Temple's inequality for the Bose–Hubbard model on a star with four arms

The bonds ⟨ij⟩ are 1–2, 1–3, 1–4, 1–5. N bosons have H = −Σ t(bᵢ†bⱼ + bⱼ†bᵢ) + Σ U nᵢ(nᵢ − 1)/2. Enclose the lowest eigenvalue E₀ for
  N = 3; t = 2; U = 3

Bounds on energies and overlaps are rounded outwards (lower ones down, upper ones up). Percentages come from the rounded numbers as printed.

Use the symmetric wavefunction ψ of the N positions, labelled by the sites' occupations. A hop from a site with n bosons then carries a factor n. No off-diagonal element is positive, so by Perron–Frobenius some ground state is nonnegative and has every symmetry. Up to the site permutations (2 3 4 5) and (2 3), the amplitudes (with their weights) are ψ₁ on 30000 (1), ψ₂ on 21000 (12), ψ₃ on 12000 (12), ψ₄ on 11100 (36), ψ₅ on 03000 (4), ψ₆ on 02100 (36), ψ₇ on 01110 (24). The weight w counts the configurations that share an amplitude, times N!/Π nᵢ!. H is symmetric for the squared norm Σ wψ², and ⟨H⟩ = Σ wψ(Hψ)/Σ wψ². On the amplitudes, H acts as
  (Hψ)₁ = 9ψ₁ − 24ψ₂
  (Hψ)₂ = −2ψ₁ + 3ψ₂ − 4ψ₃ − 12ψ₄
  (Hψ)₃ = −4ψ₂ + 3ψ₃ − 2ψ₅ − 6ψ₆
  (Hψ)₄ = −4ψ₂ − 4ψ₆ − 4ψ₇
  (Hψ)₅ = −6ψ₃ + 9ψ₅
  (Hψ)₆ = −2ψ₃ − 4ψ₄ + 3ψ₆
  (Hψ)₇ = −6ψ₄

Delete row and column 4. What is left maps (4, 2, 2, 1, 1, 1) to (−12, −10, −10, −3, −1, 0), so none of its levels is below the smallest entry-by-entry ratio of the second vector to the first (Barta). By interlacing, the second level of these equations is at least β = −5. Then ⟨(H − E₀)(H − β)⟩ ≥ 0 gives E₀ ≥ ⟨H⟩ − σ²/(β − ⟨H⟩), for a state of variance σ² with ⟨H⟩ < β (Temple), while E₀ ≤ ⟨H⟩.

ψ = (4, 3, 1, 2, 0, 1, 1) has Hψ = (−36, −27, −15, −20, −6, −7, −12), and
  ⟨ψ|ψ⟩ = 16 + 108 + 12 + 144 + 36 + 24 = 340
  ⟨ψ|Hψ⟩ = −144 − 972 − 180 − 1440 − 252 − 288 = −3276
  ⟨Hψ|Hψ⟩ = 1296 + 8748 + 2700 + 14400 + 144 + 1764 + 3456 = 32508
So ⟨H⟩ = −3276/340 = −819/85 ≤ −9.6352 and σ² = 32508/340 − (3276/340)² ≈ 2.7729. In terms of the three sums, Temple's bound is (β⟨ψ|Hψ⟩ − ⟨Hψ|Hψ⟩)/(β⟨ψ|ψ⟩ − ⟨ψ|Hψ⟩), so E₀ ≥ [−5·(−3276) − 32508]/[−5·340 + 3276] = −2016/197 ≥ −10.2336.

ψ = (9, 7, 3, 5, 1, 2, 3) has Hψ = (−87, −69, −33, −48, −9, −20, −30), and
  ⟨ψ|ψ⟩ = 81 + 588 + 108 + 900 + 4 + 144 + 216 = 2041
  ⟨ψ|Hψ⟩ = −783 − 5796 − 1188 − 8640 − 36 − 1440 − 2160 = −20043
  ⟨Hψ|Hψ⟩ = 7569 + 57132 + 13068 + 82944 + 324 + 14400 + 21600 = 197037
So ⟨H⟩ = −20043/2041 ≤ −9.8201 and σ² = 197037/2041 − (20043/2041)² ≈ 0.1034. Then E₀ ≥ [−5·(−20043) − 197037]/[−5·2041 + 20043] ≥ −9.8417. This state's squared overlap with the ground state is at least (β − ⟨H⟩)/(β − E₀) (Eckart), and so by the lower bound at least 0.995.

Hence −9.8417 ≤ E₀ ≤ −9.8201, a gap of 0.22% of the trial energy's depth below the best unsymmetrized configuration (at 0). Numerically (uncertified) E₀ ≈ −9.8287, so the lower bound has 60% of the slack.